A relativistic kinetic energy with a linear-plus-cubic potential in three dimensions

(a) A particle in three dimensions has H = √(p² + M²) + V with M = 0 and V = 9r³ + r (ħ = c = 1). Enclose its lowest energy E₀.
(b) Enclose its lowest energy E₀ with angular momentum ℓ = 1. The rest is as in (a).
(c) Enclose its lowest energy E₀ with angular momentum ℓ = 3. The rest is as in (a).

Bounds are rounded outwards (lower ones down, upper ones up), and Kato's constant is rounded down. Gaps and percentages come from the rounded numbers as printed.

(a) As e^(−t|p|) preserves positivity, Barta's |p| ≥ (|p|φ)/φ holds for φ > 0. On the Poisson kernel b(b² + r²)^(−2), and on its integral over b, |p| acts as −∂/∂b.

Kato's inequality has the constant 2/π > 5/8 here, so |p| ≥ (5/8)/r. With U = V + (5/8)/r,
  r(U − 5/2) = 9r⁴ + r² − 5r/2 + 5/8 = 9(r² − 1/8)² + (13/4)(r − 5/13)² + 3/832 ≥ 0
so E₀ ≥ 5/2 = 2.5.

φ = (1/4 + r²)^(−1) gives |p| ≥ 1/(1/4 + r²). With U = V + 1/(1/4 + r²),
  (4r² + 1)(U − 27/8) = 36r⁵ + 13r³ − 27r²/2 + r + 5/8 = r(r − 3/8)²(36r² + 27r + 451/16) + (123/32)(r − 2/5)² + 569r/5120 + 1/100 ≥ 0
so E₀ ≥ 27/8 > 3.37.

φ = (4/9 + r²)^(−2) gives |p| ≥ (2 − 3r²/2)/(4/9 + r²). With U = V + (2 − 3r²/2)/(4/9 + r²),
  (9r² + 4)(U − 58/15) = 81r⁵ + 45r³ − 483r²/10 + 4r + 38/15 = (r − 5/12)²(81r³ + 135r²/2 + 1395r/16 + 851/80) + 2(r − 7/12)² + 47r/768 + 23/3840 ≥ 0
so E₀ ≥ 58/15 > 3.86.

Upper bound. The state ψ = e^(−a²r²/2) has ⟨H⟩ = 2a/√π + 36/(√π·a³) + 2/(√π·a). That is least near a = 2.80, and a = 3 gives E₀ ≤ 6/√π + 4/(3√π) + 2/(3√π) = 8/√π < 4.52.

So 3.86 ≤ E₀ ≤ 4.52, a gap of 15% of the height above M + min V (4.49). Numerically (uncertified) E₀ ≈ 4.486. On the same scale the lower bounds 2.50, 3.37 and 3.86 miss it by 44%, 25% and 14%, and the upper by 0.76%.

(b) Writing ψ = rYf(r), with Y a spherical harmonic, makes f a radial function in 5 dimensions, on which |p| acts as it does there. On the Poisson kernel b(b² + r²)^(−3), and on its integral over b, |p| acts as −∂/∂b.

Kato's inequality has the constant π/2 > 25/16 here, so |p| ≥ (25/16)/r. With U = V + (25/16)/r,
  r(U − 14/3) = 9r⁴ + r² − 14r/3 + 25/16 = 9(r² − 1/4)² + (49/9)(r − 3/7)² + r²/18 ≥ 0
so E₀ ≥ 14/3 > 4.66.

φ = (1/4 + r²)^(−2) gives |p| ≥ 2/(1/4 + r²). With U = V + 2/(1/4 + r²),
  (4r² + 1)(U − 28/5) = 36r⁵ + 13r³ − 112r²/5 + r + 12/5 = (r − 1/2)²(36r³ + 36r² + 40r + 39/5) + (4/5)(r − 3/4)² ≥ 0
so E₀ ≥ 28/5 = 5.6.

φ = (4/9 + r²)^(−3) gives |p| ≥ (10/3 − 3r²/2)/(4/9 + r²). With U = V + (10/3 − 3r²/2)/(4/9 + r²),
  (9r² + 4)(U − 35/6) = 81r⁵ + 45r³ − 66r² + 4r + 20/3 = r(r − 1/2)²(81r² + 81r + 423/4) + (39/2)(r − 359/624)² + 1413/6656 ≥ 0
so E₀ ≥ 35/6 > 5.83.

Upper bound. The state f = e^(−a²r²/2) has ⟨H⟩ = 8a/(3√π) + 72/(√π·a³) + 8/(3√π·a). That is least near a = 3.08, and a = 3 gives E₀ ≤ 8/√π + 8/(3√π) + 8/(9√π) = 104/(9√π) < 6.52.

So 5.83 ≤ E₀ ≤ 6.52, a gap of 11% of the height above M + min V (6.51). Numerically (uncertified) E₀ ≈ 6.511. On the same scale the lower bounds 4.66, 5.60 and 5.83 miss it by 28%, 14% and 10%, and the upper by 0.14%.

(c) Writing ψ = r³Yf(r), with Y a spherical harmonic, makes f a radial function in 9 dimensions, on which |p| acts as it does there. On the Poisson kernel b(b² + r²)^(−5), and on its integral over b, |p| acts as −∂/∂b.

Kato's inequality has the constant 9π/8 > 7/2 here, so |p| ≥ (7/2)/r. With U = V + (7/2)/r,
  r(U − 25/3) = 9r⁴ + r² − 25r/3 + 7/2 = (r − 7/12)²(9r² + 21r/2 + 7983/784) + (1/196)(r − 21/8)² ≥ 0
so E₀ ≥ 25/3 > 8.33.

φ = (4/9 + r²)^(−4) gives |p| ≥ (16/3)/(4/9 + r²). With U = V + (16/3)/(4/9 + r²),
  (9r² + 4)(U − 137/15) = 81r⁵ + 45r³ − 411r²/5 + 4r + 172/15 = (r − 7/12)²(81r³ + 189r²/2 + 2043r/16 + 2689/80) + (r − 1/6)² + 379r/3840 + 1/768 ≥ 0
so E₀ ≥ 137/15 > 9.13.

φ = (9/16 + r²)^(−5) gives |p| ≥ (27/4 − 4r²/3)/(9/16 + r²). With U = V + (27/4 − 4r²/3)/(9/16 + r²),
  (16r² + 9)(U − 149/16) = 144r⁵ + 97r³ − 511r²/3 + 9r + 387/16 = (r − 7/12)²(144r³ + 168r² + 244r + 151/6) + 32(r − 67/96)² + 1/27 ≥ 0
so E₀ ≥ 149/16 > 9.31.

Upper bound. The state f = e^(−a²r²/2) has ⟨H⟩ = 128a/(35√π) + 1152/(7√π·a³) + 128/(35√π·a). That is least near a = 3.48, and a = 7/2 gives E₀ ≤ 64/(5√π) + 9216/(2401√π) + 256/(245√π) = 212288/(12005√π) < 9.98.

So 9.31 ≤ E₀ ≤ 9.98, a gap of 6.7% of the height above M + min V (9.98). Numerically (uncertified) E₀ ≈ 9.975. On the same scale the lower bounds 8.33, 9.13 and 9.31 miss it by 16%, 8.5% and 6.7%, and the upper by under 0.1%.